Ground-space overlaps and the gap of an anisotropic spin-½ ladder with an exact ground state

On an infinite chain with the rung singlet |s⟩ and the rung triplets |+⟩, |0⟩, |−⟩, Ω has amplitudes ⋯A(s₁)A(s₂)⋯, where
A(s) = [[4,0], [0,4]]
A(+) = [[0,2], [0,0]]
A(0) = [[2,0], [0,−2]]
A(−) = [[0,0], [−1,0]]
In H = Σhᵢ, each h projects 2 adjacent sites on the kernel of their density matrix in Ω. Bound the bulk gap Δ.

All bounds are rounded outwards (lower ones down, upper ones up). Percentages come from the printed bounds.

The entries of A(s₁)A(s₂) give the 2-site states that occur in Ω:
(1,1): 16|ss⟩ + 8|s0⟩ − 2|+−⟩ + 8|0s⟩ + 4|00⟩
(1,2): 8|s+⟩ + 8|+s⟩ − 4|+0⟩ + 4|0+⟩
(2,1): −4|s−⟩ + 2|0−⟩ − 4|−s⟩ − 2|−0⟩
(2,2): 16|ss⟩ − 8|s0⟩ − 8|0s⟩ + 4|00⟩ − 2|−+⟩
They span 4 of 16 dimensions. Products of length 1 span all 2×2 matrices and 2 sites have exactly 4 zero-energy states. So on any longer stretch those differ only by their end indices, and Ω is the infinite chain's only one.

Lower bounds. Let εₘ be the least nonzero level of m consecutive terms with open ends. Terms more than 1 apart commute, so their products are ≥ 0, and ‖h‖ ≤ 1. Squaring the block and adding its translates, as Knabe did, then gives Δ ≥ (mεₘ − 1)/(m − 1). Gosset and Mozgunov's weights j(m + 1 − j) on the terms give (35/32)(ε₅ − 1/7) at m = 5. A semidefinite program also finds a γ for which H² − γH splits into positive m-term pieces and positive distant products, so Δ ≥ γ.
m | largest matrix | εₘ ≥ | Knabe | Gosset–Mozgunov | unknowns in the program | γ | seconds
2 | 20 | 0.5020 | 0.004 | 0.004 | 24 | 0.0151 | 0.06
3 | 70 | 0.3017 | none | 0.00236 | 425 | 0.0178 | 0.3
4 | 252 | 0.2040 | none | 1/210 | 6312 | 0.0187 | 58
5 | 924 | 0.1494 | none | 0.00715 | – | not run | 3

The transfer map E(X) = ΣA(s)XA(s)ᵀ is [[20,4], [1,20]] on X₁₁,X₂₂ and 12 on X₁₂ (likewise transposed). From (x − 12)²(x − 18)(x − 22) = 0 its top eigenvalue is λ = 22, with left eigenvector L = diag(1, 2) and right R = diag(2, 1). The next in modulus is 18, so the correlation length is 4.98.

Inner products of n-site ground states are entries of Eⁿ, here block by block:
E²: [[404,160], [40,404]]; 144
E³: [[8240,4816], [1204,8240]]; 1728
They fix δ = ‖G_XY G_YZ − G_XYZ‖, where G projects on the zero-energy states of adjacent stretches X, Y, Z. Following Fannes, Nachtergaele and Werner, cover the chain by blocks XY of m terms, s = |X| = |Z| sites apart. Each is at least εₘ(1 − G), and those projectors add up to an operator with gap at least 1 − 2δ. Averaging over the s placements gives Δ ≥ (s/m)εₘ(1 − 2δ):
2+1+2 sites: δ ≤ 0.649, no bound
2+2+2 sites: δ ≤ 0.466, Δ ≥ (2/3)·0.3017·0.068 ≥ 0.0136
3+2+3 sites: δ ≤ 0.543, no bound
3+3+3 sites: δ ≤ 0.423, Δ ≥ (3/5)·0.1494·0.154 ≥ 0.0138
Nachtergaele's martingale method instead sorts an excitation by the leftmost site Z at which it leaves the ground space. If YZ has n sites and m terms, X is infinite and δ√n < 1, then Δ ≥ εₘ(1 − δ√n)²/m:
∞+2+1 sites: δ ≤ 0.461, δ√3 ≤ 0.799, Δ ≥ 0.5020·0.201²/2 ≥ 0.0101
∞+3+1 sites: δ ≤ 0.353, δ√4 ≤ 0.706, Δ ≥ 0.3017·0.294²/3 ≥ 0.00869
∞+4+1 sites: δ ≤ 0.278, δ√5 ≤ 0.622, Δ ≥ 0.2040·0.378²/4 ≥ 0.00728
∞+5+1 sites: δ ≤ 0.222, δ√6 ≤ 0.544, Δ ≥ 0.1494·0.456²/5 ≥ 0.00621

One site has density matrix [[16,0,0,0], [0,1,0,0], [0,0,4,0], [0,0,0,1]]/22. A single mode Σₓe^(ikx)(Oₓ − ⟨O⟩)Ω is orthogonal to Ω, so Δ is at most its energy f/S, where f and S are the Fourier sums over all x of ⟨O₀†HOₓ⟩ and of the connected Cₓ = ⟨O₀†Oₓ⟩. The 9 best distinct bounds from Sᶻ and the |s⟩⟨t|, with k the best multiple of π/2 or π/3 for each O:
O | ⟨O⟩ | C₀, C₁, C₂ | f | k | S | Δ ≤
Sᶻ | 0 | 1/11, −1/121, −9/1331 | 0.0990 − 0.0990 cos k | π/3 | 10/103 | 0.510
|s⟩⟨s| | 8/11 | 24/121, 0, 0 | 0.2831 − 0.1136 cos k | 0 | 24/121 | 0.855
|s⟩⟨+| | 0 | 1/22, 4/121, 24/1331 | 0.0177 + 0.0125 cos k | 0 | 21/110 | 0.159
|s⟩⟨0| | 0 | 2/11, 16/121, 144/1331 | 0.0708 − 0.00195 cos k | 0 | 18/11 | 0.0421
|+⟩⟨s| | 0 | 8/11, 4/121, 24/1331 | 1.0042 − 0.33031 cos k | 0 | 48/55 | 0.773
|+⟩⟨+| | 1/22 | 21/484, −1/484, −9/5324 | 0.0495 − (5/121) cos k | 0 | 5/242 | 0.396
|+⟩⟨0| | 0 | 2/11, −1/121, −6/1331 | 54102/215501 − (124742/1077505) cos k | 0 | 8/55 | 133/143
|0⟩⟨s| | 0 | 8/11, 16/121, 144/1331 | 0.905 − 0.259 cos k | 0 | 24/11 | 0.297
|0⟩⟨+| | 0 | 1/22, −1/121, −6/1331 | 0.05657 − 0.04811 cos k | π/3 | 93/2002 | 0.700
Optimizing a plane wave of one tensor that replaces the A's on 1, 2, 3, 4 sites (12, 48, 192, 768 parameters, 4 s) gives Δ ≤ 0.0198, 0.0198, 0.0198, 0.0198 at k = 0.

So 0.0187 ≤ Δ ≤ 0.0198, a width of 5.6% of the upper bound. Overlapping blocks reach 70% of the upper bound, and the martingale method 51%.